Bounds from the relative motion of a pair: 4 spin-polarized electrons in a 3D trap at coupling 3/2

In the 3D continuum and in oscillator units, 4 spin-polarized electrons have H = Σ (pᵢ² + rᵢ²)/2 + Σ 3/(2rᵢⱼ), with six pairs. Bound the lowest energy E.

Final and intermediate bounds are rounded outwards (lower ones down, upper ones up), with their coefficients rounded in the safe direction. Gaps come from the printed bounds.

1. Hall and Post's identity. Σ pᵢ² = ((Σ pᵢ)² + Σ (pᵢ − pⱼ)²)/4, and the same holds for positions. So H is the centre of mass, at 3/2, plus 1/2 of a sum over pairs of h = −∇² + r²/4 + 3/r. All 6 pairs are odd in r.

2. The pair. If φu > 0 and Q = r(h − ε)(φu)/φ ≥ 0, then h ≥ ε at that angular momentum, by Barta's inequality. The polynomial u is the series solution of Q = 0, cut off and rounded down.
Odd pairs are lowest at ℓ = 1.
ε = 3.92, φ = r·exp(−0.235r²): Q = −ru″ − (4 − 0.94r²)u′ + (3 − 1.57r + 0.0291r³)u.
Then u = 1 + 0.75r gives Q ≥ 0.68r − 0.473r² + 0.0291r³ + 0.0218r⁴ ≥ r(r − 2.29)²(0.1289 + 0.0218r), term by term.
Hence E ≥ 3/2 + 3·3.92 = 13.26.

3. A trial state. Fill the unit oscillator's orbitals, labelled by Cartesian quanta: (0,0,0) (1,0,0) (0,1,0) (0,0,1) for all spins parallel. The pair distribution follows from the form factors ⟨a|e^(ik·r)|b⟩, quoted without e^(−x/2), where x = k²/2. Each mode contributes the Laguerre polynomial Lₙ(y) on the diagonal, and the squared modulus (m!/n!)y^(n−m)[Lₘ^(n−m)(y)]² between m < n quanta, with y half the square of that component of k. The squared form factors between different orbitals average to x/3 for (0,0,0)(1,0,0), (0,0,0)(0,1,0), (0,0,0)(0,0,1); x²/15 for (1,0,0)(0,1,0), (1,0,0)(0,0,1), (0,1,0)(0,0,1).
Averaged over directions, the square of the diagonal form factors' sum is 16 − 8x + x².
Exchange removes the sum of all squared moduli, 4 + x².
Halving the rest, Σ⟨e^(ik·rᵢⱼ)⟩ = (6 − 4x)e^(−x). By Fourier transformation, xʲe^(−x) adds to ⟨rˢ⟩ the Gaussian's value times (−s/2)(1 − s/2)…(j − 1 − s/2).
In Σ⟨1/rᵢⱼ⟩ the powers of x count as 1, 1/2 times √(2/π), which gives (6 − 2)·√(2/π) ≤ 3.1916.
No particle can lose a quantum, so the centre of mass is in its ground state, and the relative motion has the oscillator energy 3 + 9/2 = 15/2, half of it kinetic.

4. The upper bound. Stretching only the relative coordinates by t gives ⟨H⟩ ≤ 3/2 + 15/(4t²) + 15t²/4 + 4.7874/t. At t = 1.15, E ≤ 13.458.

Result: 13.26 ≤ E ≤ 13.458. The gap is 4.4% of the trial energy's rise above the free level, 13.458 − 9 = 4.458. The pair's numerical solution, which guided each ε, would raise 13.26 to 13.378 (uncertified).

Second case. 4 spin-polarized electrons have H = Σ (pᵢ² + rᵢ²)/2 + Σ 5/(2rᵢⱼ), with six pairs.

1. Hall and Post's identity. Σ pᵢ² = ((Σ pᵢ)² + Σ (pᵢ − pⱼ)²)/4, and the same holds for positions. So H is the centre of mass, at 3/2, plus 1/2 of a sum over pairs of h = −∇² + r²/4 + 5/r. All 6 pairs are odd in r.

2. The pair.
Odd pairs are lowest at ℓ = 1.
ε = 4.70, φ = r·exp(−0.21r²): Q = −ru″ − (4 − 0.84r²)u′ + (5 − 2.6r + 0.0736r³)u.
Then u = 1 + 1.25r gives Q ≥ 3.65r − 2.2r² + 0.0736r³ + 0.092r⁴ ≥ r(r − 2.57)²(0.5464 + 0.092r), term by term.
ε = 4.807, φ = r·exp(−0.245r²): Q = −ru″ − (4 − 0.98r²)u′ + (5 − 2.357r + 0.0099r³)u.
Then u = 1 + 1.25r + 0.3893r² gives Q ≥ 0.22525r² − 0.14466r³ + 0.012375r⁴ + 0.0038540r⁵ ≥ r²(r − 2.626)²(0.032616 + 0.0038540r), term by term.
The first polynomial gives E ≥ 3/2 + 3·4.70 = 15.6, and the last E ≥ 3/2 + 3·4.807 = 15.921.

3. A trial state. As in the last case.

4. The upper bound. Stretching only the relative coordinates by t gives ⟨H⟩ ≤ 3/2 + 15/(4t²) + 15t²/4 + 7.979/t. At t = 1.23, E ≤ 16.140.

Result: 15.921 ≤ E ≤ 16.140. Relative to the trial energy's rise above the free level, 16.140 − 9 = 7.14, the gaps are 7.6% (first polynomial) and 3.1% (last polynomial). The pair's numerical solution would raise 15.921 to 15.946 (uncertified).

Third case. 4 spin-polarized electrons have H = Σ (pᵢ² + rᵢ²)/2 + Σ 7/(2rᵢⱼ), with six pairs.

1. Hall and Post's identity. Σ pᵢ² = ((Σ pᵢ)² + Σ (pᵢ − pⱼ)²)/4, and the same holds for positions. So H is the centre of mass, at 3/2, plus 1/2 of a sum over pairs of h = −∇² + r²/4 + 7/r. All 6 pairs are odd in r.

2. The pair.
Odd pairs are lowest at ℓ = 1.
ε = 5.40, φ = r·exp(−0.185r²): Q = −ru″ − (4 − 0.74r²)u′ + (7 − 3.55r + 0.1131r³)u.
Then u = 1 + 1.7r gives Q ≥ 0.2 + 8.35r − 4.78r² + 0.113r³ + 0.192r⁴ ≥ r(r − 2.692)²(1.1467 + 0.192r), term by term.
ε = 5.55, φ = r·exp(−0.225r²): Q = −ru″ − (4 − 0.9r²)u′ + (7 − 3.3r + 0.0475r³)u.
Then u = 1 + 1.75r + 0.895r² gives Q ≥ 2.065r² − 1.295r³ + 0.08312r⁴ + 0.04251r⁵ ≥ r²(r − 2.601)²(0.30425 + 0.04251r), term by term.
The first polynomial gives E ≥ 3/2 + 3·5.40 = 17.7, and the last E ≥ 3/2 + 3·5.55 = 18.15.

3. A trial state. As in the last case.

4. The upper bound. Stretching only the relative coordinates by t gives ⟨H⟩ ≤ 3/2 + 15/(4t²) + 15t²/4 + 11.171/t. At t = 1.31, E ≤ 18.649.

Result: 18.15 ≤ E ≤ 18.649. Relative to the trial energy's rise above the free level, 18.649 − 9 = 9.649, the gaps are 9.8% (first polynomial) and 5.2% (last polynomial). The pair's numerical solution would raise 18.15 to 18.316 (uncertified).